Two-electron density-matrix bounds for cis-difluorodiazene (FNNF) with N1–F1 at 2.7 Å, (8e, 7o)

The model geometry is planar C2v, with these bond lengths in Å: N1–F1, N2–F2 1.36; N1–N2 1.21. Angle: F1–N1–N2 115°. Dihedral: F1–N1–N2–F2 0°. From there N1–F1 is set to 2.7 Å, the pieces moving rigidly. H is the Coulomb Hamiltonian of 8 electrons in the 7 natural orbitals of a ¹A′ CASSCF/cc-pVDZ solution, with 12 inner orbitals (10 a′, 2 a″) kept full. This finite model is defined by its integrals in double precision, and its lower bounds say nothing about the continuum.

Orbitals (Cs labels; main atomic weights):
1 (a′): mixed; N2 2s 43%, N2 2p 36%
2 (a′): σ(N2–F2); F2 2p 45%, N2 2p 43%
3 (a″): π(N1–N2); N2 2p 50%, N1 2p 48%
4 (a′): σ(N1–F1); F1 2p 51%, N1 2p 36%
5 (a′): σ*(N1–F1); F1 2p 49%, N1 2p 37%
6 (a″): π*(N1–N2); N1 2p 51%, N2 2p 47%
7 (a′): σ*(N2–F2); N2 2p 50%, F2 2p 27%

The determinant Φ with occupations |2222000⟩ lies at −307.3449 hartree. E is H's lowest singlet eigenvalue, in millihartree (mEh) from there, and −E will be called the correlation energy. How closely does each positivity condition bound E, and what does it forbid?

Energy bounds are rounded outwards (lower ones down, upper ones up). The gaps and percentages that follow come from the printed numbers, and are rounded down where marked ≥.

⟨H⟩ is linear in the one- and two-electron density matrices (the moments), so its minimum under conditions that every state obeys is a lower bound, here certified in interval arithmetic. The minimizing moments are called the optimum. With annihilators a, occupations n = a†a and their total N, ⟨B†B⟩ ≥ 0 for any linear combination B of monomials aa (D), a†a† (Q) or a†a (G). For aaa (T1) or a†aa (T2), the three-electron terms cancel in ⟨B†B + BB†⟩ ≥ 0. The moments are spin-invariant, and obey the sum rules ⟨X(N − 8)⟩ = ⟨XS_z⟩ = 0 for X = 1 or a†a. So the 8 electrons form 10 singlet and 18 triplet pairs, and the 6 holes 6 and 9. The 365 distinct moments fill blocks of these sizes.
operators | A′ | A″
D, Q, spin 0 | 18 | 10
D, Q, spin 1 | 11 | 10
G, spin 0 | 29 | 20
G, spin 1 | 29 | 20
T1, spin 1/2 | 60 | 52
T1, spin 3/2 | 15 | 20
T2, spin 1/2 | 185 | 158
T2, spin 3/2 | 75 | 72

H couples Φ by V = 275 mEh to a function with occupations |2220200⟩ that lies Δ = 100 above it, so those two alone reach about Δ/2 − √(V² + Δ²/4) = −230. Full CI (260 ¹A′ functions) gives a state Ψ with the leading weights |2222000⟩ 0.545, |2220200⟩ 0.367, |2202020⟩ 0.021, |2200220⟩ 0.014, |2121101⟩ 0.011, |2022002⟩ 0.0060 and occupations 1.983, 1.950, 1.905, 1.197, 0.815, 0.099, 0.051. With such a weight, Φ may lie well above the Hartree–Fock determinant, which would make relative gaps look smaller. Ψ proves E ≤ −337.324 and is numerically exact, so a lower bound's gap to that is its own slack. Among cheaper upper bounds, CISD (51 functions) gives −292, CISDT (134 functions) gives −304 and CISDTQ (222 functions) gives −336.02.

In the ladder, Pauli caps each spin orbital at one electron. An eigenvalue is the least value of a condition's mean square over B with coefficients of norm 1, and the last column has those below −10⁻⁵ of the next two conditions, at each optimum.
conditions | E ≥ | gap | gap over −E | seconds | eigenvalues
D | −3701 | 3363.676 | 997% | 0.07 | Q −3.0, G −12
D+Pauli | −3019 | 2681.676 | 795% | 0.07 | Q −1.0, G −5.9
DQ | −944 | 606.676 | 180% | 0.08 | G −1.6, T1 −0.46
DG | −386.3 | 48.976 | 15% | 0.1 | Q −0.12, T1 −0.11
DQG | −357.4 | 20.076 | 6.0% | 0.2 | T1 −0.016, T2 −0.022
DQG+T1 | −346.07 | 8.746 | 2.6% | 0.3 | T2 −0.0061
DQG+T2 | −338.812 | 1.488 | 0.44% | 1.7 | T1 −0.00027
DQG+T1+T2 | −338.784 | 1.460 | 0.43% | 1.8 | –

D alone lets orbital 4 [σ(N1–F1)] hold 2.66 electrons, and Pauli closes 20% of the D gap.

The D+Pauli optimum violates Q, for example on orbital 1 [mixed]. For B = a†₁↑a†₁↓, B†B = (1−n₁↑)(1−n₁↓) = 1 − n₁↑ − n₁↓ + n₁↑n₁↓ has the mean 0.002 in Ψ, but −0.910 in that optimum. In all, Q closes 77% of the D+Pauli gap. Imposing this inequality alone gives E ≥ −2960, or 2.8% of the gain from Q.

The DQ optimum violates G, for example on orbitals 3 [π(N1–N2)], 6 [π*(N1–N2)] and 7 [σ*(N2–F2)]. Take B₁ = a†₃↑a₇↓ and B₂ = a†₆↑a₇↓.
rounded mean of | Ψ | DQ
B₁†B₁ = (1−n₃↑)n₇↓ = n₇↓ − n₃↑n₇↓ | 0.004 | 0.153
B₂†B₂ = (1−n₆↑)n₇↓ = n₇↓ − n₆↑n₇↓ | 0.022 | 0.083
B₁†B₂ = −n₇↓a†₆↑a₃↑ | −0.001 | −0.179
In the last column the cross term's size exceeds the Cauchy–Schwarz limit √(0.153×0.083) = 0.113. For B = B₁ + B₂, ⟨B†B⟩ = 0.153 + 0.083 − 2×0.179 = −0.122, against 0.024 in Ψ. In all, G closes 97% of the DQ gap. Imposing this 2×2 block alone gives E ≥ −942, or 0.3% of the gain from G. All of G on these 3 orbitals gives E ≥ −923, or 3.6% of that gain.

The DG optimum violates Q, for example on orbitals 1 [mixed], 4 [σ(N1–F1)] and 5 [σ*(N1–F1)]. Take B₁ = a†₄↑a†₅↓ and B₂ = a†₁↑a†₁↓.
rounded mean of | Ψ | DG
B₁†B₁ = (1−n₄↑)(1−n₅↓) = 1 − n₄↑ − n₅↓ + n₄↑n₅↓ | 0.005 | 0.017
B₂†B₂ = (1−n₁↑)(1−n₁↓) = 1 − n₁↑ − n₁↓ + n₁↑n₁↓ | 0.002 | −0.002
B₁†B₂ = a₅↓a₄↑a†₁↑a†₁↓ = a†₁↑a†₁↓a₅↓a₄↑ | 0.000 | 0.043
The last column's −0.002 for B₂ is already impossible, and the cross term makes it worse. For B = B₁ − B₂, ⟨B†B⟩ = 0.017 − 0.002 − 2×0.043 = −0.071, against 0.007 in Ψ. In all, Q closes 59% of the DG gap. Imposing this 2×2 block alone gives E ≥ −385.6, or 2.4% of the gain from Q. All of Q on these 3 orbitals gives E ≥ −376.6, or 34% of that gain.

The DQG optimum violates T1, for example on orbitals 1 [mixed], 3 [π(N1–N2)] and 6 [π*(N1–N2)]. Take B₁ = a₆↑a₁↓a₁↑ and B₂ = a₆↑a₃↓a₃↑ (braces are anticommutators).
rounded mean of | Ψ | DQG
{B₁†, B₁} = n₁↑n₁↓n₆↑ + (1−n₁↑)(1−n₁↓)(1−n₆↑) = 1 − n₁↑ − n₁↓ − n₆↑ + n₁↑n₁↓ + n₁↑n₆↑ + n₁↓n₆↑ | 0.044 | 0.046
{B₂†, B₂} = n₃↑n₃↓n₆↑ + (1−n₃↑)(1−n₃↓)(1−n₆↑) | 0.002 | 0.000
{B₁†, B₂} = [n₆↑ + (1−n₆↑)]a†₁↑a†₁↓a₃↓a₃↑ = a†₁↑a†₁↓a₃↓a₃↑ | 0.007 | 0.014
In the last column B₂ has a mean square of about zero, which by Cauchy–Schwarz leaves no room for such a cross term. For B = B₁ − 3B₂, ⟨B†B + BB†⟩ = 0.046 + 9×0.000 − 6×0.014 = −0.038, against 0.020 in Ψ. In all, T1 closes 56% of the DQG gap. Imposing this 2×2 block alone gives E ≥ −357.17, or 2.0% of the gain from T1. All of T1 on these 3 orbitals gives E ≥ −357.06, or 3.0% of that gain.

The DQG optimum violates T2, for example on orbitals 2 [σ(N2–F2)], 6 [π*(N1–N2)] and 7 [σ*(N2–F2)]. Take B₁ = a†₆↑a₇↑a₂↑ and B₂ = a†₆↓a₇↑a₂↓.
rounded mean of | Ψ | DQG
{B₁†, B₁} = n₂↑(1−n₆↑)n₇↑ + (1−n₂↑)n₆↑(1−n₇↑) = n₆↑ − n₂↑n₆↑ + n₂↑n₇↑ − n₆↑n₇↑ | 0.009 | 0.000
{B₂†, B₂} = n₂↓(1−n₆↓)n₇↑ + (1−n₂↓)n₆↓(1−n₇↑) | 0.008 | 0.000
{B₁†, B₂} = −[n₇↑ + (1−n₇↑)]a†₂↑a†₆↓a₆↑a₂↓ = −a†₂↑a†₆↓a₆↑a₂↓ | −0.001 | −0.004
In the last column B₁ has a mean square of about zero, which by Cauchy–Schwarz leaves no room for such a cross term. For B = B₁ + B₂, ⟨B†B + BB†⟩ = 0.000 + 0.000 − 2×0.004 = −0.008, against 0.015 in Ψ. In all, T2 closes 93% of the DQG gap. Imposing this 2×2 block alone gives E ≥ −357.25, or 0.8% of the gain from T2. All of T2 on these 3 orbitals gives E ≥ −357.22, or 1.0% of that gain.

The DQG+T1 optimum violates T2, for example on orbitals 1 [mixed], 2 [σ(N2–F2)], 3 [π(N1–N2)] and 6 [π*(N1–N2)]. Take B₁ = a†₂↓a₃↑a₂↑, B₂ = a†₆↓a₆↑a₃↑ and B₃ = a†₁↓a₃↑a₁↑.
rounded mean of | Ψ | DQG+T1
{B₁†, B₁} = n₂↑(1−n₂↓)n₃↑ + (1−n₂↑)n₂↓(1−n₃↑) = n₂↓ − n₂↑n₂↓ + n₂↑n₃↑ − n₂↓n₃↑ | 0.01071 | 0.01072
{B₂†, B₂} = n₃↑n₆↑(1−n₆↓) + (1−n₃↑)(1−n₆↑)n₆↓ | 0.00343 | 0.00371
{B₃†, B₃} = n₁↑(1−n₁↓)n₃↑ + (1−n₁↑)n₁↓(1−n₃↑) | 0.00375 | 0.00131
{B₁†, B₂} = −[n₃↑ + (1−n₃↑)]a†₂↑a†₆↓a₆↑a₂↓ = −a†₂↑a†₆↓a₆↑a₂↓ | −0.00113 | −0.00341
{B₁†, B₃} = [n₃↑ + (1−n₃↑)]a†₁↓a†₂↑a₂↓a₁↑ = a†₁↓a†₂↑a₂↓a₁↑ | −0.00132 | −0.00136
{B₂†, B₃} = −[n₃↑ + (1−n₃↑)]a†₁↓a†₆↑a₆↓a₁↑ = −a†₁↓a†₆↑a₆↓a₁↑ | −0.00106 | −0.00166
For B = B₁ + 2B₂ + 3B₃, the last column gives ⟨B†B + BB†⟩ = 0.01072 + 4×0.00371 + 9×0.00131 − 4×0.00341 − 6×0.00136 − 12×0.00166 = −0.00437, against 0.03302 in Ψ. In all, T2 closes 83% of the DQG+T1 gap. Imposing this 3×3 block alone gains next to nothing. All of T2 on these 4 orbitals gives E ≥ −346.01, or 0.8% of the gain from T2.

The optima's moments, here and above, are uncertified. In this selection, n with no arrow counts both spins, and S is an orbital's spin.
rounded mean of | Ψ | DQG+T1+T2 | DQG+T1 | DQG | DQ
n₁ | 1.983 | 1.982 | 1.978 | 1.971 | 1.745
n₂ | 1.950 | 1.949 | 1.944 | 1.942 | 1.494
n₃ | 1.905 | 1.902 | 1.898 | 1.891 | 1.531
n₄ | 1.197 | 1.197 | 1.201 | 1.204 | 1.045
n₅ | 0.815 | 0.816 | 0.811 | 0.817 | 0.999
n₆ | 0.099 | 0.102 | 0.112 | 0.116 | 0.561
n₇ | 0.051 | 0.053 | 0.056 | 0.059 | 0.627
a†₅↑a†₅↓a₄↓a₄↑ | −0.473 | −0.471 | −0.470 | −0.477 | 0.034
a†₆↑a†₆↓a₃↓a₃↑ | −0.184 | −0.186 | −0.189 | −0.185 | −0.289
a†₇↑a†₇↓a₂↓a₂↑ | −0.102 | −0.102 | −0.108 | −0.118 | −0.059
S₃·S₆ | −0.011 | −0.010 | −0.013 | −0.016 | −0.001
S₂·S₅ | −0.008 | −0.009 | −0.010 | −0.005 | −0.053

So −338.784 ≤ E ≤ −337.324. CISD provably holds at least 292/357.4 ≥ 81.7% of the correlation energy by DQG, and 292/338.784 ≥ 86.1% by DQG+T1+T2.